Entropy of the lattice gas with at most three particles to a bond on the maple-leaf lattice

The infinite maple-leaf lattice has sites A to F in each cell (x,y). The bonds are A–B, A–C, A–D, A–E(0,−1), A–F(0,−1), B–C, B–D(−1,0), B–E(−1,0), B–F(0,−1), C–D, C–E(−1,0), C–F, D–E, D–F, E–F and their translates, where a bare letter means cell 0. Each site holds n = 0 to 3 particles, and cᵢⱼ is 1 if nᵢ + nⱼ > 3 and otherwise 0. The Boltzmann weight has a factor (1 − cᵢⱼ) for each bond. Z sums these weights on a box of N sites with free boundaries. Bound p = lim (ln Z)/N, the entropy per site.

Bounds are rounded outwards (lower ones down, upper ones up). Gaps and percentages come from the printed numbers.

Label sublattices by x − y mod 3, and give the states 0, 1, 2, 3 independent probabilities (1/3, 1/3, 1/3, 0) on A₀, B₁, C₂, D₁, E₂ and F₀; (1/2, 1/2, 0, 0) on A₁, A₂, B₀, B₂, C₀, C₁, D₀, D₂, E₀, E₁, F₁ and F₂, which breaks no exclusion. No state has an entropy above p, so p ≥ 0.8283.

Order the sites by y, then x, then letter, and write the weight as a product of one factor W per site, which depends on that site and on a few earlier ones, its shield. Summing over the last site turns its W into a number R(shield), and so on backwards, so each site multiplies Z by between min R and max R. Moving a positive factor from some sites in one W to their translates in another leaves p unchanged, and can make R more even. Each site is numbered 0, and its shield 1, 2, … is the first k of its list, but always includes those before the semicolon, with which it interacts.
A: F(0,−1), E(0,−1); E(−1,0), D(−1,0), F(1,−1)
B: A, E(−1,0), D(−1,0), F(0,−1); F(1,−1)
C: B, A, E(−1,0); F(1,−1), E(1,−1)
D: C, A; F(1,−1), E(1,−1), F(2,−1)
E: D; F(1,−1), C, E(1,−1), F(2,−1)
F: E, D, C; F(−1,0), E(−1,0)
States that break an exclusion within the shield cannot occur, and are left out.

With nothing moved, only the sites that interact with site 0 matter.
A: With the exclusion already obeyed on 1–2, W = (1 − c₀₁)(1 − c₀₂), so R(00) = 4, R(01) = R(10) = R(11) = 3, R(03) = R(30) = 1, and otherwise R = 2.
B: With the exclusion already obeyed on 2–3 and 1–4, W = (1 − c₀₁)(1 − c₀₂)(1 − c₀₃)(1 − c₀₄). The 100 sums run from R(0003) = 1 to R(0000) = 4.
C: With the exclusion already obeyed on 1–2 and 1–3, W = (1 − c₀₁)(1 − c₀₂)(1 − c₀₃), so R(000) = 4, R(001) = R(010) = R(011) = R(100) = R(101) = R(110) = R(111) = 3, R(003) = R(013) = R(023) = R(030) = R(031) = R(032) = R(033) = R(300) = 1, and otherwise R = 2.
D: With the exclusion already obeyed on 1–2, W = (1 − c₀₁)(1 − c₀₂), so R(00) = 4, R(01) = R(10) = R(11) = 3, R(03) = R(30) = 1, and otherwise R = 2.
E: W = (1 − c₀₁), so R(0) = 4, R(1) = 3, R(2) = 2, R(3) = 1.
F: With the exclusion already obeyed on 1–2 and 2–3, W = (1 − c₀₁)(1 − c₀₂)(1 − c₀₃), so R(000) = 4, R(001) = R(010) = R(011) = R(100) = R(101) = R(110) = R(111) = 3, R(003) = R(030) = R(103) = R(203) = R(300) = R(301) = R(302) = R(303) = 1, and otherwise R = 2.
Hence 1 × 1 × 1 × 1 × 1 × 1 ≤ e^(6p) ≤ 4 × 4 × 4 × 4 × 4 × 4, and 0.000 ≤ p ≤ 1.387.

At k = 1, move factors from 2 of C to 0 of A; 2 of A to 0 of E; 1 of A to 0 of F; 1 of C to 0 of B; 3 of C to 0 of E; 2 of D to 0 of A; 1 of D to 0 of C and 1 of E to 0 of D.
A: With the exclusion already obeyed on 1–2, W = (1 − c₀₁)(1 − c₀₂) · (4/5)^n₀ · (10/9)^(n₁² + n₂²) · (7/8)^(n₀²), so R(00) = 1 + 0.700 + 0.375 + 0.154 = 2.229, R(01) = R(10) = 1.111 + 0.778 + 0.417 = 2.306, R(02) = R(20) = 1.524 + 1.067 = 2.591, R(03) = R(30) = 2.581, R(11) = 1.235 + 0.864 + 0.463 = 2.562, R(12) = R(21) = 1.694 + 1.185 = 2.879.
B: With the exclusion already obeyed on 2–3 and 1–4, W = (1 − c₀₁)(1 − c₀₂)(1 − c₀₃)(1 − c₀₄) · (6/7)^(n₀²). The 100 sums run from R(0003) = 1.000 to R(0000) = 1 + 0.857 + 0.540 + 0.250 = 2.647.
C: With the exclusion already obeyed on 1–2 and 1–3, W = (1 − c₀₁)(1 − c₀₂)(1 − c₀₃) · (5/4)^n₂ · (7/6)^(n₁²) · (12/11)^(n₃²) · (7/8)^(n₀²). The 30 sums run from R(030) = 1.953 to R(122) = 2.582 + 2.259 = 4.841.
D: With the exclusion already obeyed on 1–2, W = (1 − c₀₁)(1 − c₀₂) · (8/7)^(n₁² + n₂²) · (8/9)^(n₀²), so R(00) = 1 + 0.8889 + 0.6243 + 0.3464 ≈ 2.860, R(01) = R(10) = 1.143 + 1.016 + 0.713 = 2.872, R(02) = R(20) = 1.706 + 1.516 = 3.222, R(03) = R(30) = 3.326, R(11) = 1.3061 + 1.1610 + 0.8154 ≈ 3.283, R(12) = R(21) = 1.950 + 1.733 = 3.683.
E: W = (1 − c₀₁) · (9/10)^(n₀²) · (11/12)^(n₀²) · (9/8)^(n₁²), so R(0) = 1 + 0.825 + 0.463 + 0.177 = 2.465, R(1) = 1.125 + 0.928 + 0.521 = 2.574, R(2) = 1.602 + 1.321 = 2.923, R(3) = 2.887.
F: With the exclusion already obeyed on 1–2 and 2–3, W = (1 − c₀₁)(1 − c₀₂)(1 − c₀₃) · (9/10)^(n₀²), so R(000) = 1 + 0.9000 + 0.6561 + 0.3874 ≈ 2.944, R(001) = R(010) = R(011) = R(100) = R(101) = R(110) = R(111) = 1 + 0.900 + 0.656 = 2.556, R(003) = R(030) = R(103) = R(203) = R(300) = R(301) = R(302) = R(303) = 1.000, and otherwise R = 1.900.
Hence, rounding outwards, 2.229 × 1.000 × 1.953 × 2.859 × 2.465 × 1.000 ≤ e^(6p) ≤ 2.879 × 2.647 × 4.841 × 3.683 × 2.924 × 2.944, and 0.570 ≤ p ≤ 1.178.

Next, arbitrary moved factors are optimized for each side separately, the lower one by a local search. The upper bound is then the Markov entropy decomposition, which replaces the entropy per site by that of a site given its shield. Gaps are relative to Δ ≈ 0.942, the midpoint of the best bounds.
k | shield states | p ≥ | p ≤ | gap/Δ | time
1 | 184 | 0.933 | 0.974 | 4.4% | 0.1 s
2 | 196 | 0.933 | 0.974 | 4.4% | 0.1 s
3 | 280 | 0.936 | 0.951 | 1.6% | 0.2 s
4 | 640 | 0.9416 | 0.9433 | 0.18% | 0.5 s
5 | 2,146 | 0.9418 | 0.9429 | 0.12% | 6 s

The Bethe approximation, 0.9506, lies 0.82% of Δ above the best upper bound. At k = 3, the upper bound is 1.387 with nothing moved, 0.989 with one-site factors, 0.955 with pairs and 0.951 with triples, as with all factors.

The local distribution that attains the k = 5 upper bound has, uncertified, ⟨nᵢ⟩ = 0.712, against 0.667 in the product state. With an added weight w^(nᵢ) for each site, w = 20/21 gives p ≤ 0.9086 and w = 21/20 gives p ≤ 0.9781. As p is convex in ln w, with slope ⟨nᵢ⟩, chords to p ≥ 0.9418 prove 0.680 ≤ ⟨nᵢ⟩ ≤ 0.745, averaged over sites.